Low levels of an ion with a frozen exponential core, bounded by tangent power laws

In the continuum in three dimensions, H = −½∇² + V(r) in atomic units, with V(r) = −2/r − 2(1/r + 3)e^(−6r). A level (n,ℓ) has n radial nodes and angular momentum ℓ. Bound (0,0), (0,1), (0,2), (1,1), (0,3), (1,2), (2,1), (1,3) and (3,0), with errors relative to each level's binding energy.

Bounds are rounded outwards (lower ones down, upper ones up). Errors and gaps come from the printed numbers; errors marked "under" are worst cases, rounded up.

Here V′ = 2/r² + (2/r² + 12/r + 36)e^(−6r) is positive, and V″ = −4/r³ − 4(1 + 6r + 18r² + 54r³)e^(−6r)/r³. If V is a convex function of h(r), each tangent c + a h lies below V and bounds every level from below, by min–max. Concavity gives upper bounds. Any contact radius t is valid. The tables round the best t, and give the tangent's a and c, the level in the potential a h, and the bound that results. Errors are measured from the middle of the node count's intervals, in the last table.

For h = −1/r, rV″ + 2V′ = −216r e^(−6r) is negative, so V is concave in h. Then a = 2 + (2 + 12t + 36t²)e^(−6t) and c = (6 + 36t)e^(−6t). The Coulomb levels give E ≤ c − 0.5a²/N², with N = n + ℓ + 1. This is best where t³V′ = 2t + 2t(1 + 6t + 18t²)e^(−6t) equals N².
level | N | t | a | c | level of a h | upper | error
(0,0) | 1 | 0.28 | 3.525 | 2.997 | −6.213 | −3.21 | 17%
(0,1) | 2 | 2 | 2.001 | 0.0005 | −0.5005 | −0.500 | 2.2%
(0,2) | 3 | 4.5 | 2.000000 | 3×10⁻¹⁰ | −0.2222222 | −0.222222 | 0.026%
(1,1) | 3 | 4.5 | 2.0000 | 3×10⁻¹⁰ | −0.22222 | −0.2222 | 1.7%
(0,3) | 4 | 8 | 2.00000000 | 4×10⁻¹⁹ | −0.125000000 | −0.12499999 | under 0.0003%
(1,2) | 4 | 8 | 2.000000 | 4×10⁻¹⁹ | −0.1250000 | −0.124999 | 0.027%
(2,1) | 4 | 8 | 2.0000 | 4×10⁻¹⁹ | −0.12500 | −0.1249 | 1.4%
(1,3) | 5 | 12.5 | 2.0000000 | 1×10⁻³⁰ | −0.080000000 | −0.07999999 | 0.00022%
(3,0) | 4 | 8 | 2.000 | 4×10⁻¹⁹ | −0.1250 | −0.124 | 12%

For h = −1/r^(3/2), rV″ + 5V′/2 = 1/r² + (1/r² + 6/r + 18 − 216r)e^(−6r) is positive, so V is convex in h. Then a = 4√t/3 + 4√t (1 + 6t + 18t²)e^(−6t)/3 and c = (−2/(3t) + 2 + 24t)e^(−6t) − 2/(3t). By scaling, E ≥ c + 0.5ε(2a)⁴, where ε is a node-count bound for −∇² − 1/r^(3/2).
level | ε | t | a | c | level of a h | lower | error
(0,0) | −0.29863 | 0.186 | 1.09094 | −2.641 | −3.384 | −6.03 | 56%
(0,1) | −0.0026538 | 1.7 | 1.7425 | −0.3906 | −0.1957 | −0.587 | 15%
(0,2) | −0.00019705 | 4.1 | 2.700 | −0.1626 | −0.0838 | −0.247 | 11%
(1,1) | −0.00043492 | 3.1 | 2.3476 | −0.2151 | −0.1057 | −0.321 | 42%
(0,3) | −0.000032362 | 7.4 | 3.6271 | −0.09009 | −0.04481 | −0.1349 | 7.9%
(1,2) | −0.000055882 | 6.2 | 3.320 | −0.1075 | −0.0543 | −0.162 | 30%
(2,1) | −0.00011355 | 4.9 | 2.951 | −0.1361 | −0.0689 | −0.205 | 62%
(1,3) | −0.000012278 | 10.2 | 4.2583 | −0.06536 | −0.03230 | −0.0977 | 22%
(3,0) | −0.00030303 | 3.5 | 2.4944 | −0.1905 | −0.0939 | −0.285 | 102%

From below, V ≥ −4/r gives E ≥ −8/N²: −8.00 for (0,0), −2.00 for (0,1), −0.889 for (0,2), −0.889 for (1,1), −0.500 for (0,3), −0.500 for (1,2), −0.500 for (2,1), −0.320 for (1,3) and −0.500 for (3,0).

A validated node count gives the true levels. They are shown with the gap between the best bounds above, the uncertified mean radius, and the local power 1 + rV″/V′ there:
level | E between | envelope gap | ⟨r⟩ | power
(0,0) | −3.866 and −3.865 | 73% | 0.450 | −1.44
(0,1) | −0.5115 and −0.5114 | 17% | 2.42 | −1.00
(0,2) | −0.2222789 and −0.2222788 | 11% | 5.25 | −1.00
(1,1) | −0.22601 and −0.22600 | 44% | 6.13 | −1.00
(0,3) | −0.1250003 and −0.1250001 | 7.9% | 9.00 | −1.00
(1,2) | −0.1250331 and −0.1250330 | 30% | 10.5 | −1.00
(2,1) | −0.12665 and −0.12664 | 63% | 11.3 | −1.00
(1,3) | −0.08000017 and −0.08000016 | 22% | 15.7 | −1.00
(3,0) | −0.1409 and −0.1408 | 114% | 10.7 | −1.00

Of the eight steps between these levels in order of energy, the envelopes prove (0,0) < (0,1), (0,1) < (1,1) and (0,3) < (1,3). Concavity in −1/r itself (Baumgartner–Grosse–Martin) puts (1,1) below (0,2), (1,2) below (0,3), (2,1) below (1,2) and (3,0) below (2,1), in fact by 0.0037, 0.000033, 0.0016 and 0.014.